Two charged anyons with statistics parameter 1/4 in a trap, between two solvable couplings

Two anyons in a plane gain the phase exp(iπα), α = 1/4, on exchange, and their wavefunction vanishes at contact. They have H = ½(p₁² + p₂² + r₁² + r₂²) + V in oscillator units, with V = 10/r at distance r. E is the lowest level with relative angular momentum α and an unexcited centre of mass.

Bounds are rounded outwards (lower ones down, upper ones up), and λ's fraction of the way between the solvable couplings is rounded down. Relative errors come from the printed numbers.

Write the state as f(r) times the free r^(1/4) exp(−r²/4). On f, H = 9/4 + K + V, and means ⟨…⟩ have the weight r^(3/2) exp(−r²/2). Here Krᵏ = k rᵏ − k(k + 1/2) rᵏ⁻². With V = λ/r and ε = E − 9/4, f = Σcₖrᵏ needs k(k + 1/2)cₖ = λcₖ₋₁ + (k − 2 − ε)cₖ₋₂, with c₀ = 1.

To end at degree 5 the series needs ε = 5, and then c₁ = (2/3)λ, c₂ = −1 + (2/15)λ², c₃ = −(22/63)λ + (4/315)λ³, c₄ = 1/6 − (118/2835)λ² + (2/2835)λ⁴, c₅ = (109/3465)λ − (76/31185)λ³ + (4/155925)λ⁵ and c₆ = −1/234 + (2279/1216215)λ² − (14/173745)λ⁴ + (4/6081075)λ⁶. The largest zero of c₆, λ ≈ 9.614802, gives the nodeless ground state f ≈ 1 + 6.410r + 11.33r² + 7.929r³ + 2.348r⁴ + 0.2442r⁵.

To end at degree 6 the series needs ε = 6, and then c₁ = (2/3)λ, c₂ = −6/5 + (2/15)λ², c₃ = −(136/315)λ + (4/315)λ³, c₄ = 4/15 − (152/2835)λ² + (2/2835)λ⁴, c₅ = (328/5775)λ − (104/31185)λ³ + (4/155925)λ⁵, c₆ = −8/585 + (25576/6081075)λ² − (148/1216215)λ⁴ + (4/6081075)λ⁶ and c₇ = −(31744/23648625)λ + (91712/638512875)λ³ − (256/91216125)λ⁵ + (8/638512875)λ⁷. The largest zero of c₇, λ ≈ 12.41499, gives likewise f ≈ 1 + 8.277r + 19.35r² + 18.94r³ + 8.762r⁴ + 1.890r⁵ + 0.1522r⁶.

ε(λ) is concave, being a minimum of linear functions, and λ = 10 lies at least 0.13756 of the way from 9.614802 to 12.41499, so ε ≥ 5 + 0.13756 ≥ 5.1375. The two exact states, used as trial states, give the tangents 5 + 0.385198 × 0.373221 ≤ 5.14377 and 6 − 2.41499 × 0.342746 ≤ 5.17228, whose slopes are their means of 1/r. The chord can be rescaled. Give the first problem 0.87 of the relative kinetic energy and 0.833 of the trap, and the second the rest. They use 9.614802(0.87³ × 0.833)^¼ + 12.41499(0.13³ × 0.167)^¼ ≈ 9.9927 of λ, so ε ≥ (25/4)√(0.87 × 0.833) + (29/4)√(0.13 × 0.167) − 5/4 ≥ 5.1388.

At λ = 10 itself, take ε = 5.138, the best from a scan, and stop at degree 6, working with exact coefficients and rounding only for display:
f ≈ 1 + (20/3)r + 12.306r² + 9.0924r³ + 2.9061r⁴ + 0.34985r⁵ + 0.0049084r⁶
(K + V − 5.138)f ≈ 0.0008046r⁵ + 0.004231r⁶.
Both are positive, so Barta gives ε ≥ 5.138.
With 5.162 and degree 5:
f ≈ 1 + (20/3)r + 12.301r² + 9.0726r³ + 2.8795r⁴ + 0.33381r⁵
(K + V − 5.162)f ≈ −0.007838r⁴ − 0.05408r⁵.
Their signs differ everywhere, so the mean energy is lower and ε ≤ 5.162.

⟨Krᵏ⟩ = 0 and ⟨r⟩ = μ = √2 Γ(7/4)/Γ(5/4) ≈ 1.433966 give ⟨r²⟩ = 5/2, ⟨r³⟩ = (7/2)μ, ⟨r⁴⟩ = 45/4, ⟨r⁵⟩ = (77/4)μ, ⟨r⁶⟩ = 585/8, ⟨r⁷⟩ = (1155/8)μ and ⟨r⁸⟩ = 9945/16, and so on. So Barta's unrounded f has ⟨f²⟩ ≈ 50379, mean 5.138 + 0.00482612 and variance 8.839×10⁻⁶. The series ends at degree 6 with one change of sign at λ ≈ 7.606, where the second level is therefore at least 6, and it rises with λ, so Temple subtracts 8.839×10⁻⁶/(6 − 5.14282612).

Against the estimate ε ≈ 5.14282115 from 14 powers:
method | ε | relative error
chord | ≥ 5.1375 | 0.10%
rescaled chord | ≥ 5.1388 | 0.078%
series of degree 6 | ≥ 5.138 | 0.094%
Temple | ≥ 5.1428158 | 0.00010%
better tangent | ≤ 5.14377 | 0.018%
series of degree 5 | ≤ 5.162 | 0.37%
mean of Barta's f | ≤ 5.1428262 | 9.8×10⁻⁵%
Hence 7.3928158 ≤ E ≤ 7.3928262.